Rydberg blockade on a 9-site fragment of the body-centred cubic lattice, at detuning Δ = 1

Among 9 atoms, the blockaded pairs are 1–2, 1–3, 2–4, 2–5, 3–4, 3–5, 4–6, 4–7, 5–6, 5–7, 6–8, 6–9, 7–8, 7–9. No such pair may be doubly excited. In units of half the Rabi frequency, H = −Σ σˣᵢ − Δk on the allowed configurations, where k counts excited atoms and Δ = 1. Bound the lowest energy E₀.

Bounds, including those on Hψ/ψ, ⟨k⟩ and the cliques' levels, are rounded outwards (lower ones down, upper ones up). Widths come from the printed bounds.

Keeping the blockade only inside the cliques {1,3}, {2,4}, {5,6}, {7,8}, {9} enlarges the space, which can only lower the energy. Each clique is then a superatom whose drive grows as √size, with lowest level −(1 + √(1 + 4×2))/2 = −2 and −(1 + √(1 + 4×1))/2 > −1.619, so E₀ ≥ −4×2 − 1.619 = −9.619.

Off-diagonal elements are ≤ 0, so E₀ ≥ min Hψ/ψ for any ψ > 0 (Barta). The N(k) configurations with k excitations leave at most F(k) atoms free to be excited. Take ψ = 1.07ᵏ. Then Hψ/ψ (last column) is lowest for an excited set that leaves the most free:
k | N | such a set | its free atoms | F | −k/1.07 − k − 1.07F ≥
0 | 1 | {} | {1…9} | 9 | −9.63
1 | 9 | {1} | {4…9} | 6 | −8.36
2 | 22 | {8,9} | {1…5} | 5 | −9.22
3 | 19 | {1,4,5} | {8,9} | 2 | −7.95
4 | 7 | {1,4,5,8} | {9} | 1 | −8.81
5 | 1 | {1,4,5,8,9} | {} | 0 | −9.68
So this ψ gives E₀ ≥ −9.68. From above, ψ = 1.7ᵏ weights the rows by N×2.89ᵏ ≈ 1, 26.0, 184, 459, 488, 202. The unrounded weights give ⟨k⟩ ≥ 3.480, so E₀ ≤ −(1 + 2/1.7)⟨k⟩ ≤ −7.57.

Now let ψ be any function of k. Barta gives E₀ ≥ −8.62 if every ratio r(k) = ψ(k+1)/ψ(k) has F(k)r(k) ≤ 8.62 − k − k/r(k−1). Rounding each down:
  r(0) = 8.62/9 → 0.957
  r(1) = (8.62 − 1 − 1/0.957)/6 → 1.095
  r(2) = (8.62 − 2 − 2/1.095)/5 → 0.958
  r(3) = (8.62 − 3 − 3/0.958)/2 → 1.244
  r(4) = (8.62 − 4 − 4/1.244)/1 → 1.404
and finally 8.62 − 5 − 5/1.404 ≈ 0.059 ≥ 0. This is a tridiagonal eigenproblem with squared off-diagonals (k+1)F(k) = 9, 12, 15, 8, 5. Rayleigh's upper bound replaces F(k) by its mean (k+1)N(k+1)/N(k), giving 9, 2²×22/9 ≈ 9.78, 3²×19/22 ≈ 7.77, 4²×7/19 ≈ 5.89, 5²×1/7 ≈ 3.57.

Or each excited atom brings its own factor:
atoms | neighbours | factor | true occupation ≈
1 | 1: {2,3} | 1.21 | 0.71
8, 9 | 8: {6,7} | 1.21 | 0.72
2, 3 | 2: {1,4,5} | 0.78 | 0.01
4, 5 | 4: {2,3,6,7} | 1.21 | 0.70
6, 7 | 6: {4,5,8,9} | 0.78 | 0.001
Of the 59 configurations, none is worse than the first of these three:
  none excited, all free: −5×1.21 − 4×0.78 ≥ −9.170
  {1,4,5,8,9} excited, none free: −5 − 5/1.21 ≥ −9.133
  {2,3,6,7} excited, none free: −4 − 4/0.78 ≥ −9.129
So E₀ ≥ −9.170, against −9.68 with one factor.

Barta's and Rayleigh's bounds, each optimized separately, with parameters counted after symmetry and widths relative to the 3.1093 that driving provably gains below −5:
  ψ(k), from the two tridiagonal eigenvalues (5 parameters): [−8.6126, −7.6273], 32%
  a factor per excited atom (5 parameters): [−9.1438, −8.1059], 33%
  × a function of k (9 parameters): [−8.4124, −8.1066], 9.8%
  × a factor per free atom (14 parameters): [−8.1410, −8.1091], 1.0%
  × second-neighbour pair factors (19 parameters): [−8.1180, −8.1092], 0.28%
  eigenvector (all 59 configurations): [−8.1094, −8.1093]

Eigenvectors also give E₀ ≥ −7.2524 at Δ = 0.75 and −9.0312 at 1.25. By concavity in Δ, the ground state's ⟨k⟩ lies between 4(8.1093 − 7.2524) = 3.4276 and 4(9.0312 − 8.1093) = 3.6876.